Bounds from closed walks for the attractive Hubbard model on the square lattice with flux π at n = 1

Spin-½ electrons move on an infinite two-dimensional lattice with sites A and B in each cell. Each cell's bonds, with the far end's cell offset in brackets, are of two types:
  α: A–B, B–A(1,0), with t = 1
  β: A–A(0,1), with t = 1; B–B(0,1), with t = −1
Each site has four bonds.

  H = −Σ_bonds t T_ij + Σ_sites U d_i,

with T_ij = Σ_σ (c†_iσ c_jσ + h.c.), n_i = n_i↑ + n_i↓ and d_i = n_i↑ n_i↓. Here U = −1. There is n = 1 electron per site, and e is the ground-state energy per site. What do closed walks prove about e and ⟨d⟩?

Bounds are rounded outwards (lower ones down, upper ones up). Gaps come from the printed bounds.

The Langer–Mattis bound. The lattice is bipartite, so averaging over particle–hole conjugation makes every ⟨n_iσ⟩ = ½. Then b_iσ = (2n_i,−σ − 1)c_iσ has {b, b†} = 1 and ⟨{c, b†}⟩ = 0, so c and b obey Pauli's principle as two orbitals would. Since d = (c†b + b†c)/4 + n_σ/2, H is quadratic in them apart from U/4 per site, and a level ε of the hopping matrix gives the block [[ε, −0.125], [−0.125, 0]] for each spin. Filling the negative levels gives
  e ≥ −0.25 − avg √(ε² + 0.0625),
where avg is the mean over that matrix's spectrum. The Fermi sea in a staggered potential ±Δ, averaged over its sign, has ⟨d_i⟩ = ¼ + m_i², m_i being its staggered shift of ⟨n_i↑⟩. With |U|m² ≥ 2Δm − Δ²/|U|,
  e ≤ −0.25 + Δ² − avg √(ε² + Δ²).

At wave vector k the levels solve ε² − 4 − 2 cos k₁ − 2 cos 2k₂ = 0. Let w count the walks of j steps to each site, weighted by the product of their t. Then Σw², averaged over the start, is M_2j = avg ε^2j.
  From A (and likewise B), by j:
    1: 1 on B(−1,0), A(0,−1), B, A(0,1). Σw² = 4.
    2: 4 on A; 1 on A(−1,0), A(0,−2), A(0,2), A(1,0). Σw² = 20.
    3: 5 on B(−1,0), A(0,−1), B, A(0,1); 1 on B(−2,0), B(−1,−2), A(−1,−1), A(−1,1), B(−1,2), A(0,−3), B(0,−2), B(0,2), A(0,3), A(1,−1), B(1,0), A(1,1). Σw² = 112.
    4: 20 on A; 8 on A(−1,0), A(0,−2), A(0,2), A(1,0); 2 on A(−1,−2), A(−1,2), A(1,−2), A(1,2); 1 on A(−2,0), A(0,−4), A(0,4), A(2,0). Σw² = 676.
    5: 28 on 4 sites; 10 on 8 sites; 9 on 4 sites; 2 on 8 sites; 1 on 12 sites. Σw² = 4304.
    6: 112 on A; 57 on 4 sites; 24 on 4 sites; 12 on 4 sites; 3 on 8 sites; 1 on 4 sites. Σw² = 28496.
So M_2 = 4, M_4 = 20, M_6 = 112, M_8 = 676, M_10 = 4304 and M_12 = 28496.

In x = ε², the square root has negative even derivatives and positive odd ones. So Gauss's quadrature overestimates its mean, and Radau's, with an extra node at x = 0, underestimates it.
  One Gauss node, at M_2: e ≥ −0.25 − √(4 + 0.0625) ≥ −2.2656.
  One Radau node, at M_4/M_2 = 5 with weight M_2²/M_4 = 0.8, and Δ = 0.12: −0.25 + 0.0144 − (0.2) × 0.12 − (0.8)√(5 + 0.0144) gives e ≤ −2.0510.
More nodes are zeros of the orthogonal polynomials P_(j+1) = εP_j − a_j P_(j−1), with a_j = 4, 1, 3, 5/3, 7/3, 57/35. Each sum is of weight × square root, and its bound is certified from unrounded values.
  Gauss, to M_6: x² − 8x + 12 = 0 at 2.00000 and 6.00000; 0.50000 × 1.43614 + 0.50000 × 2.46221 ≈ 1.94918, so e ≥ −2.1992.
  Radau, to M_8, Δ = 0.05: 3x² − 29x + 61 = 0 at 3.09328 and 6.57338; 0.08197 × 0.05000 + 0.58463 × 1.75948 + 0.33340 × 2.56435 ≈ 1.88770, so e ≤ −2.1352.
  Gauss, to M_10: x³ − 12x² + 39x − 28 = 0 at 1.00000, 4.00000 and 7.00000; 0.22222 × 1.03078 + 0.55556 × 2.01556 + 0.22222 × 2.65754 ≈ 1.93938, so e ≥ −2.1894.
  Radau, to M_12, Δ = 0.03: 35x³ − 477x² + 1916x − 2139 = 0 at 1.86049, 4.55231 and 7.21576; 0.04441 × 0.03000 + 0.29949 × 1.36433 + 0.48488 × 2.13383 + 0.17122 × 2.68638 ≈ 1.90455, so e ≤ −2.1536.
Walks of 16 steps give −2.1871 ≤ e ≤ −2.1599, and of 24 steps give −2.1858 ≤ e ≤ −2.1639, and of 32 steps give −2.1856 ≤ e ≤ −2.1651, in <0.1 s. By Radau's rule the lower formula is at most −2.1853.

Anderson's bound instead spreads one cell of H − μN over equivalent terms of an operator h on the sites A00 B00 A01 B01 B02 A11, numbered from 1, and takes its lowest level over all particle numbers. Symmetries may change signs of c, so within a type a hopping on a bond of opposite t counts with a minus sign. Sites are named by position, so B10 is site B of cell (1,0). The best weights, at μ = −0.5, round to
  h = −T_34 − T_46 + T_24 + T_45 − 2 d_4 + n_4.
With 0, 1, 2, … electrons the lowest levels are about 0.00, −1.56, −3.531, −3.531, −3.531, −3.531, −3.531, −3.531, −3.531, −3.531, −3.531, −1.56, 0.00. The proved minimum gives e ≥ [−3.5312 − 0.5 × 2]/2 = −2.2656.
Below, U varies, and the best bounds' gap is relative to U/2 minus the upper bound.
U | Langer–Mattis | cluster | upper bound | gap
−0.25 | −1.9803 | −2.0635 | −1.9773 | 0.16%
−0.5 | −2.0464 | −2.1290 | −2.0400 | 0.36%
−1 | −2.1856 | −2.2656 | −2.1651 | 1.2%
−2 | −2.4899 | −2.5616 | −2.4152 | 5.3%
−4 | −3.1846 | −3.2361 | −2.9352 | 27%
The cluster is better in no row. At large |U| the two formulas tend to U/2 − 8/|U| and U/2 − 4/|U|.

Thus, at U = −1, −2.1856 ≤ e ≤ −2.1651. The lower bound comes from walks of 32 steps, by a separate certificate that is not shown. Since e is concave in U with slope ⟨d⟩, the chord to U = 0 gives ⟨d⟩ ≥ (−1.9166 + 2.1651)/1 ≥ 0.248, no better than the obvious ¼, and that to U = −2 gives ⟨d⟩ ≤ (−2.1651 + 2.4899)/1 ≤ 0.325. The bound −1.9166 at U = 0 is from the same Gauss rule. Uncertified, the 32-step lower bound's slope is 0.287, and a mean-field state with about the energy of the upper bound has 0.250.